Local energies of the spin-½ Ising branched chain with a field along x

Each cell n ∈ ℤ has spins aₙ, bₙ and cₙ of length ½ (ħ = 1), and

H = Σₙ [aᶻₙcᶻₙ + cᶻₙaᶻₙ₊₁ − aᶻₙbᶻₙ − 0.5 (aˣₙ + bˣₙ + cˣₙ)].

Bound the ground-state energy per cell, e, by Barta's inequality with Jastrow functions.

Bounds are rounded outwards (lower ones down, upper ones and ⟨H⟩ up), but a fraction's decimal after ≈ is rounded to the nearest. Gaps come from the printed bounds.

No off-diagonal element in the z basis is positive. The ground state is then nonnegative, so for any ψ > 0, e is an average of the local energy Hψ/ψ per cell over configurations, and at least its minimum. A pattern lists the sites in the order a₁, b₁, c₁, a₂, … and repeats.

For ψ = 1 the local energy is −0.5 on ↑↑↑, −1.5 on ↑↑↓, 0 on ↑↓↑, −1 on ↑↓↓ and −1.25 on ↑↑↓↑↓↓, and a search of all patterns finds nothing lower than −1.5.

For ψ = Πₙ u^(2 aᶻₙbᶻₙ) v^(2 bᶻₙcᶻₙ) w^(2 cᶻₙaᶻₙ₊₁), lowering aᶻₙ multiplies ψ by u^(−2bᶻₙ) w^(−2cᶻₙ₋₁); lowering bᶻₙ, by u^(−2aᶻₙ) v^(−2cᶻₙ); lowering cᶻₙ, by v^(−2bᶻₙ) w^(−2aᶻₙ₊₁) (with the values before the move).

pattern | local energy | at u = 4/3, v = 4/5, w = 2/3
↑↑↑ | 0.25 − 0.25(u⁻¹v⁻¹ + u⁻¹w⁻¹ + v⁻¹w⁻¹) | −0.7344
↑↑↓ | −0.75 − 0.25(u⁻¹w + u⁻¹v + vw) | −1.1583
↑↓↑ | 0.75 − 0.25(vw⁻¹ + uw⁻¹ + uv) | −0.3167
↑↓↓ | −0.25 − 0.25(v⁻¹w + uv⁻¹ + uw) | −1.0972
↑↑↓↑↓↓ | −0.5 − 0.125(u⁻¹w + u⁻¹v + v⁻¹w + vw + uv⁻¹ + uw) | −1.1278
↑↓↓↓↑↑ | 0.25 − 0.25(v⁻¹w⁻¹ + uv⁻¹ + uw⁻¹) | −1.1354

Each piece of the local energy depends on at most three consecutive spins, so a configuration is a path through overlapping words, and the lowest is a cycle. The table shows a few, including the lowest from a search of them all, the pattern ↑↑↓, so e ≥ −139/120 ≈ −1.1583.

A matrix-product state of bond dimension 16 gives e ≤ −0.9709. Each row below optimizes one factor for every product of z components of its type and of even degree. Distances count places in the order above. The factors printed above were simplified, so a row of the same type can do better. A gap is the distance to −0.9709 as a fraction of |e| ≈ 0.9709.

products | factors | e ≥ | gap | some lowest patterns | ⟨H⟩ in ψ | time
pairs, distance ≤ 1 | 3 | −1.152 | 19% | ↑↓↓, ↓↑↑, ↓↓↑ | −0.856 | 0.01 s
pairs, distance ≤ 2 | 6 | −1.031 | 6.2% | ↑↑↓, ↑↓↑, ↑↓↓ | −0.937 | 0.03 s
pairs, distance ≤ 3 | 9 | −1.006 | 3.6% | ↑↑↓, ↑↓↓, ↓↑↑ | −0.949 | 0.03 s
pairs, distance ≤ 4 | 12 | −1.002 | 3.2% | ↑↑↓, ↑↓↓, ↓↑↑ | −0.949 | 0.06 s
pairs, distance ≤ 5 | 15 | −1.000 | 3.0% | ↑↑↓, ↑↓↓, ↓↑↑ | −0.952 | 0.2 s
pairs, distance ≤ 6 | 18 | −0.998 | 2.8% | ↑↑↓, ↑↓↓, ↓↑↑ | not computed | 0.5 s
degree ≤ 4, distance ≤ 3 | 12 | −0.996 | 2.6% | ↑↑↓, ↑↓↓, ↓↑↑ | −0.954 | 0.05 s
degree ≤ 4, distance ≤ 4 | 24 | −0.988 | 1.8% | ↑↑↓, ↑↓↓, ↓↑↑ | −0.957 | 0.3 s

So local energies and that state give −0.988 ≤ e ≤ −0.9709. The lower bound comes from the optimized factors of the row “degree ≤ 4, distance ≤ 4”, by a separate certificate that is not printed. For comparison, locally translation-invariant density matrices on seven spins give e ≥ −0.9780 (0.2 s), a gap of 0.0071, which is 2.4 times narrower than the 0.0171 of local energies. Altogether, with those density matrices, −0.9780 ≤ e ≤ −0.9709.